The transverse-field Ising model on a pentagonal cupola, at Γ = 4

With Pauli matrices on 15 sites, H = C − Γ Σ Xᵢ and C = Σ J ZᵢZⱼ over 25 bonds:
J = 2 on 11–12, 11–15, 12–13, 13–14, 14–15
J = 1 on 1–10, 1–11, 2–3, 2–11, 3–12, 4–5, 4–12, 5–13, 6–7, 6–13, 7–14, 8–9, 8–14, 9–15, 10–15
J = −1 on 1–2, 3–4, 5–6, 7–8, 9–10
Bound the lowest energy E₀.

Bounds are rounded outwards (lower ones down, upper ones up), and the values g(b) are rounded down before they are summed. Errors come from the printed bounds.

C is least, −24, in 10 configurations, such as {3,4,7…11,13} down, which frustrates 8–9, 14–15. So −24 − 15×4 = −84 ≤ E₀ ≤ −60, the energy with every X = 1. Give each site half of its bonds' energy, of size at most ½Σ|J|. Xᵢ anticommutes with that, so E₀ ≥ −10×√(4² + 1.5²) − 5×√(4² + 3²) ≥ −67.721.

No off-diagonal element is positive, so E₀ ≥ min Hψ/ψ over configurations, for any ψ > 0 (Barta). Take ψ = r^(C/2) with r = 0.8883. If flipping site i raises C by 2bᵢ, then Hψ/ψ = Σ g(bᵢ) with g(b) = −b/2 − 4×0.8883ᵇ, which is at least −4.966 at b = 6, −4.491 at 4, −4.304 at 3, −4.157 at 2, −4.054 at 1, −4 at 0, −4.003 at −1, −4.07 at −2, −4.207 at −3, −4.425 at −4, −5.142 at −6. The worst configuration at 7 of the 23 values of C:
C | configurations | down spins of the worst | Hψ/ψ
−24 | 10 | {3,4,7…11,13} | 3g(6) + 8g(3) + 2g(2) + 2g(1) ≥ −65.752
−22 | 20 | {3,4,7,8,10,11,13} | 3g(6) + 8g(3) + g(2) + g(1) + g(0) + g(−1) ≥ −65.544
−20 | 20 | {3,4,7,8,11,13} | 3g(6) + 7g(3) + g(2) + 2g(1) + g(−1) + g(−2) ≥ −65.364
−10 | 1260 | {3,4,6,9,10,11} | g(6) + 6g(3) + 2g(2) + 3g(1) + g(−1) + g(−4) + g(−6) ≥ −64.836
−2 | 3820 | {3,4,10,11} | g(6) + 4g(3) + g(2) + 2g(1) + g(0) + 3g(−1) + g(−3) + 2g(−6) ≥ −64.947
6 | 2900 | {1,2,5,6,7} | 3g(3) + 4g(1) + 2g(−1) + 2g(−2) + g(−3) + g(−4) + 2g(−6) ≥ −64.19
20 | 22 | {} | 10g(−1) + 5g(−6) ≥ −65.74
The other 16 values of C give at least −65.502, so Barta's bound is E₀ ≥ −65.752.

The eigenvector certifies −62.74903 ≤ E₀ ≤ −62.74902. It has mean X ≈ 0.95, and weight ≈ 0.0069 on the 10 minima of C. Optimized Barta and Rayleigh bounds, with sizes counted after symmetry, and errors from that upper end relative to the 2.74902 that it gains below −60:
  log ψ ∝ C (1 parameter): −65.743 (109%) and −62.682 (2.4%)
  a weight per bond (4 parameters): −65.049 (84%) and −62.687 (2.3%)
  + ZᵢZⱼ at distance 2 (8 parameters, 0.1 s): −63.247 (18%) and −62.7462 (0.10%)
  + all ZᵢZⱼ (14 parameters, 0.1 s): −63.101 (13%) and −62.7480 (0.037%)
  + any function of each bᵢ (18 parameters, 0.2 s): −62.865 (4.2%) and −62.7488 (<0.01%)
Minimizing ⟨H⟩ subject only to ⟨O†O⟩ ≥ 0 needs no enumeration. It gives −62.898 (5.4%; 44 moments) with O spanned by 1 and single Paulis, −62.898 (5.4%; 107 moments) with bond ZZ too and −62.7560 (0.25%; 782 moments, 1 s) with all bond strings.

The two simple lower bounds at other fields, each retuned, with wC shared out among the sites and the rest bounded by C's minimum:
Γ | w | anticommutation ≥ | r | Barta ≥ | E₀ ≤
0.25 | 0.15 | −26.34 | 0.566 | −24.84 | −24.21
1 | 0.65 | −33.33 | 0.721 | −29.91 | −27.48
3 | 1 | −54.76 | 0.8587 | −52.39 | −48.86
10 | 1 | −153.33 | 0.9517 | −152.40 | −151.02